How small can Lr⁺ be?

The lawrencium ion Lr⁺ has 102 electrons and a fixed nucleus, with H = Σᵢ(−½∇ᵢ² − 103/rᵢ) + W (continuum, nonrelativistic, atomic units), where W sums 1/rᵢⱼ over 5151 pairs. What do bounds on energies prove about ⟨Σrᵢ⟩, ⟨Σrᵢ²⟩ and ⟨Σ1/rᵢ²⟩ in an exact ground state, of energy E?

Bounds are rounded outwards (lower ones down, upper ones up), as are the two percentages that pin ⟨Σ1/rᵢ²⟩. The gap and percentages come from the printed numbers.

The Hartree–Fock determinant [Rn] 5f¹⁴ 6d² ³F gives E ≤ −33557. So for an observable A and any number t, a lower bound L on H + tA gives, in the ground state, t⟨A⟩ ≥ L − E ≥ L + 33557. Smearing the 102 electrons to Gaussians of width s lowers their repulsion, and their difference from a screening charge (charges q shaped like exp(−r²/a²)) has a positive Coulomb energy. Dropping that square gives Onsager's inequality W ≥ Σᵢu(rᵢ) − D, with u(r) = maxₛ[Σq erf(r/√(a² + s²))/r − 1/(√(2π)s)] and D = ΣΣqq′/√(π(a² + a′²)). That leaves independent electrons, whose lowest levels we add up. At t = 0, (q, a) = (3.9, 0.021), (15.5, 0.076), (38.8, 0.23), (41.5, 0.75) gives D ≤ 13005.64 (the unrounded sum of self-energies near 289, 1261, 2611, 916 and cross terms near 865, 739, 243, 2801, 963, 2316). At a few radii, with one term for each Gaussian and the smeared electron's self-energy last, adding the terms as rounded:

r | best s | u(r) | screened charge 103 − ru
0.01 | 0.011 | 175 + 226 + 190 + 62 − 36 = 617 | 96.8
0.03 | 0.016 | 116 + 214 + 189 + 62 − 25 = 556 | 86.3
0.1 | 0.034 | 39.0 + 141.1 + 177.3 + 62.0 − 11.7 = 407.7 | 62.2
0.3 | 0.080 | 13.0 + 51.7 + 118.8 + 59.0 − 5.0 = 237.5 | 31.8
1 | 0.27 | 3.90 + 15.50 + 38.80 + 38.34 − 1.48 = 95.06 | 7.9
3 | 1.2 | 1.30 + 5.16 + 12.93 + 13.80 − 0.33 = 32.86 | 4.4

Lower bounds on the filled levels of −½∇² − 103/r + u are 1s² −4701.25, 2s² −839.49, 2p⁶ −817.21, 3s² −221.61, 3p⁶ −209.97, 3d¹⁰ −187.71, 4s² −60.03, 4p⁶ −54.35, 4d¹⁰ −43.57, 4f¹⁴ −28.48, 5s² −14.03, 5p⁶ −11.63, 5d¹⁰ −7.27, 6s² −2.64, 6p⁶ −2.01, 5f¹⁴ −1.95, 6d² −1.15, so E ≥ −21062.94 − 13005.64 ≥ −34069. That gap, 512 or 1.5% of the upper bound's size, gets divided by t, so t can't be small, while a large t distorts the atom.

The virial theorem puts the kinetic energy at T ≤ 34069. Hardy's inequality gives ⟨Σ1/rᵢ²⟩ ≤ 8T ≤ 272552. Filling oscillator shells, 2 × 1.5 + 6 × 2.5 + 12 × 3.5 + 20 × 4.5 + 30 × 5.5 + 32 × 6.5 = 523, gives ⟨Σrᵢ²⟩ ≥ 523²/2T ≥ 4.0. Filling hydrogenic ones gives ⟨Σ1/rᵢ⟩ ≤ 2√((2/2 + 8/8 + 18/18 + 32/32 + 42/50)T) ≤ 813, so ⟨Σrᵢ⟩ ≥ 102²/813 ≥ 12.7. Adding tA to the one-electron potential, and refitting the screening, gives, around the best t:

A | t | L | ⟨A⟩
Σ1/rᵢ² | −0.02 | −35317 | ≤ 88000
Σ1/rᵢ² | −0.05 | −37748 | ≤ 83820
Σ1/rᵢ² | −0.1 | −45691 | ≤ 121340
Σ1/rᵢ² | 0.03 | −32543 | ≥ 33800
Σ1/rᵢ² | 0.07 | −30931 | ≥ 37514
Σ1/rᵢ² | 0.15 | −28547 | ≥ 33400
Σrᵢ | 50 | −32012 | ≥ 30.9
Σrᵢ | 100 | −30305 | ≥ 32.5
Σrᵢ | 200 | −27235 | ≥ 31.6
Σrᵢ² | 50 | −32885 | ≥ 13.4
Σrᵢ² | 100 | −32090 | ≥ 14.6
Σrᵢ² | 200 | −30784 | ≥ 13.8

With the term 100r², (q, a) = (2.3, 0.016), (9, 0.052), (24.6, 0.14), (66, 0.39) gives D ≤ 16052.51 and, per electron, the lower bounds 1s² −4656.02, 2s² −794.49, 2p⁶ −772.40, 3s² −177.42, 3p⁶ −165.78, 3d¹⁰ −143.30, 4s² −16.20, 4p⁶ −10.55, 4d¹⁰ 0.23, 4f¹⁴ 15.28, 5s² 39.77, 5p⁶ 42.57, 5d¹⁰ 47.72, 5f¹⁴ 54.15, 5g¹⁰ 59.04, so H + tA ≥ −16036.76 − 16052.51 ≥ −32090. Hence ⟨Σrᵢ²⟩ ≥ (−32090 + 33557)/100 ≥ 14.6. Compared with t = 0, this filling has 10 more in 5g, with 2 fewer in 6s, 6 fewer in 6p and 2 fewer in 6d.

With the term 100r, (q, a) = (2.4, 0.016), (10, 0.054), (26.8, 0.15), (62.6, 0.4) gives D ≤ 16164.70 and, per electron, the lower bounds 1s² −4646.89, 2s² −784.15, 2p⁶ −762.45, 3s² −162.82, 3p⁶ −151.60, 3d¹⁰ −130.14, 4s² 4.21, 4p⁶ 9.73, 4d¹⁰ 20.16, 4f¹⁴ 34.49, 5s² 61.74, 5p⁶ 64.46, 5d¹⁰ 69.45, 5f¹⁴ 75.79, 5g¹⁰ 81.68, so H + tA ≥ −14139.56 − 16164.70 ≥ −30305. Hence ⟨Σrᵢ⟩ ≥ (−30305 + 33557)/100 ≥ 32.5.

The term −0.05/r² lowers the effective l of s states to √(¼ − 0.1) − ½ = −0.11. Then (q, a) = (3.4, 0.017), (15, 0.07), (39, 0.22), (42.4, 0.74) gives D ≤ 13219.29 and, per electron, the lower bounds 1s² −6105.59, 2s² −982.04, 2p⁶ −851.64, 3s² −253.56, 3p⁶ −216.85, 3d¹⁰ −190.14, 4s² −68.82, 4p⁶ −56.05, 4d¹⁰ −43.99, 4f¹⁴ −28.30, 5s² −16.48, 5p⁶ −12.01, 5d¹⁰ −7.29, 6s² −2.98, 6p⁶ −2.01, 5f¹⁴ −1.84, 6d² −1.12, so H + tA ≥ −24528.70 − 13219.29 ≥ −37748. Hence ⟨Σ1/rᵢ²⟩ ≤ (−37748 + 33557)/(−0.05) ≤ 83820.

For comparison, per electron in the determinant's (not canonical) orbitals:

subshell | ⟨1/r²⟩ | ⟨r⟩ | ⟨r²⟩
1s | 21025 | 0.0147 | 0.000287
2s | 2407 | 0.0611 | 0.00437
2p | 805 | 0.0515 | 0.00320
3s | 576 | 0.151 | 0.0258
3p | 193 | 0.143 | 0.0234
3d | 114 | 0.123 | 0.0175
4s | 165 | 0.315 | 0.111
4p | 55.1 | 0.313 | 0.111
4d | 31.5 | 0.305 | 0.107
4f | 20.1 | 0.285 | 0.0938
5s | 45.5 | 0.632 | 0.446
5p | 14.9 | 0.653 | 0.478
5d | 7.66 | 0.710 | 0.571
5f | 3.42 | 0.912 | 0.990
6s | 7.60 | 1.47 | 2.42
6p | 2.22 | 1.65 | 3.08
6d | 0.568 | 2.62 | 8.12
sum over all 102 | 56736 | 55.5 | 66.6

So ⟨Σ1/rᵢ²⟩, of which 1s supplies 74%, is pinned between 66% and 148% of the determinant's value. The bound on ⟨Σrᵢ⟩ reaches 59% (from T alone, 23%), and that on ⟨Σrᵢ²⟩, of which 6p supplies 28%, reaches 22% (from T alone, 6.0%). Neither gets an upper bound, since for t < 0 the energy is unbounded below.